The bottom of a frustrated band on an infinite decorated chain of four sites per cell

The operator cᵢ† puts a particle on site i. H is the sum of h over all shifts of the site numbers by multiples of 4. Enclose the lowest one-particle energy E₀ for
  (a) h = (−c₁†c₂ + c₁†c₃ + c₁†c₄ − c₂†c₃ + c₂†c₄ − c₂†c₅ + c₂†c₇ − c₃†c₆ + h.c.) + 2c₁†c₁ + c₂†c₂ + 2c₃†c₃ + 2c₄†c₄
  (b) h = (−2c₁†c₂ − 2c₁†c₃ + 2c₁†c₄ − c₂†c₃ − 2c₂†c₄ − 2c₂†c₅ − 2c₂†c₇ − 2c₃†c₆ + h.c.) + c₁†c₁ + 2c₃†c₃
  (c) h = (−c₁†c₂ + c₁†c₃ + c₁†c₄ + c₂†c₃ + c₂†c₄ − c₂†c₅ − c₂†c₇ − c₃†c₆ + h.c.) − c₁†c₁ + 2c₂†c₂ + 2c₃†c₃ − c₄†c₄
  (d) h = (2c₁†c₂ − c₁†c₃ + 2c₁†c₄ + c₂†c₃ + 2c₂†c₄ + 2c₂†c₅ + 2c₂†c₇ + 2c₃†c₆ + h.c.) − c₁†c₁ + 2c₂†c₂ − c₃†c₃ + 2c₄†c₄

Bounds, including intermediate ones, are rounded outwards (lower ones down, upper ones up). Percentages come from the rounded numbers as printed.

(a) For amplitudes that gain a phase z = exp(ik) per cell, H becomes
  [2, −1 − z⁻¹, 1, 1]
  [−1 − z, 1, −1 + z − z⁻¹, 1]
  [1, −1 + z⁻¹ − z, 2, 0]
  [1, 1, 0, 2]
Making every hopping negative can only lower E₀, as replacing ψ by |ψ| shows. The least ratio Hψ/ψ of any positive ψ is then a lower bound (Barta). With all hoppings negative and z = 1, (5, 8, 6, 3) goes to (−15, −23, −17, −7), so E₀ ≥ −3.

With the true signs, and x = cos k in [−1, 1], the leading minors of H + 1.8 are
  3.8
  −2x + 8.64 ≥ 6.64, least at x = 1
  19.2x² − 5.6x + 9.032 ≥ 8.6236, least at x ≈ 0.146
  68.96x² − 28.88x + 9.6416 ≥ 6.6179, least at x ≈ 0.209
The last is never negative and the others are positive, so by Sylvester's criterion E₀ ≥ −1.8. But det(H + 1.7) = 65.56x² − 27.38x + 0.4631 is −2.3905 at x = 0.2, so a level lies below −1.7.

Hence −1.8 ≤ E₀ ≤ −1.7, a gap of 2.9% of the upper bound's depth below the spectrum's mean (at 7/4). Numerically (uncertified) E₀ ≈ −1.7280, so the lower bound has 72% of the slack.

(b) Now H(z) is
  [1, −2 − 2z⁻¹, −2, 2]
  [−2 − 2z, 0, −1 − 2z − 2z⁻¹, −2]
  [−2, −1 − 2z⁻¹ − 2z, 2, 0]
  [2, −2, 0, 0]
With all hoppings negative and z = 1, (3, 4, 3, 2) goes to (−23, −31, −20, −14), so E₀ ≥ −31/4 = −7.75.

With the true signs, the leading minors of H + 6.7 are
  7.7
  −8x + 43.59 ≥ 35.59, least at x = 1
  −155.2x² − 171.2x + 336.733 ≥ 10.333, least at x = 1
  −975.84x² − 911.84x + 1930.1911 ≥ 42.5111, least at x = 1
So E₀ ≥ −6.7. But det(H + 6.6) = −949.76x² − 885.76x + 1800.9216 is −34.5984 at x = 1, so a level lies below −6.6.

Hence −6.7 ≤ E₀ ≤ −6.6, a gap of 1.4% of the upper bound's depth below the spectrum's mean (at 3/4). Numerically E₀ ≈ −6.6458, so the lower bound has 54% of the slack.

(c) Now H(z) is
  [−1, −1 − z⁻¹, 1, 1]
  [−1 − z, 2, 1 − z − z⁻¹, 1]
  [1, 1 − z⁻¹ − z, 2, 0]
  [1, 1, 0, −1]
With all hoppings negative and z = 1, (5, 4, 3, 3) goes to (−19, −14, −11, −12), so E₀ ≥ −4.

With the true signs, the leading minors of H + 3 are
  2
  −2x + 8 ≥ 6, least at x = 1
  −4x² + 31 ≥ 27, least at x = −1
  −4x² − 10x + 17 ≥ 3, least at x = 1
So E₀ ≥ −3. But det(H + 2.9) = −2.84x² − 10.18x + 8.2161 is −4.8039 at x = 1, so a level lies below −2.9.

Hence −3 ≤ E₀ ≤ −2.9, a gap of 2.9% of the upper bound's depth below the spectrum's mean (at 1/2). Numerically E₀ ≈ −2.9633, so the upper bound has 63% of the slack.

(d) Now H(z) is
  [−1, 2 + 2z⁻¹, −1, 2]
  [2 + 2z, 2, 1 + 2z + 2z⁻¹, 2]
  [−1, 1 + 2z⁻¹ + 2z, −1, 0]
  [2, 2, 0, 2]
With all hoppings negative and z = 1, (8, 9, 8, 4) goes to (−60, −62, −61, −26), so E₀ ≥ −61/8 ≥ −7.63.

With the true signs, the leading minors of H + 6.7 are
  5.7
  −8x + 41.59 ≥ 33.59, least at x = 1
  −107.2x² − 111.2x + 218.663 ≥ 0.263, least at x = 1
  −868.64x² − 812.24x + 1681.2481 ≥ 0.3681, least at x = 1
So E₀ ≥ −6.7. But det(H + 6.6) = −844.16x² − 788.96x + 1565.1056 is −68.0144 at x = 1, so a level lies below −6.6.

Hence −6.7 ≤ E₀ ≤ −6.6, a gap of 1.4% of the upper bound's depth below the spectrum's mean (at 1/2). Numerically E₀ ≈ −6.6995, so the upper bound has over 99% of the slack.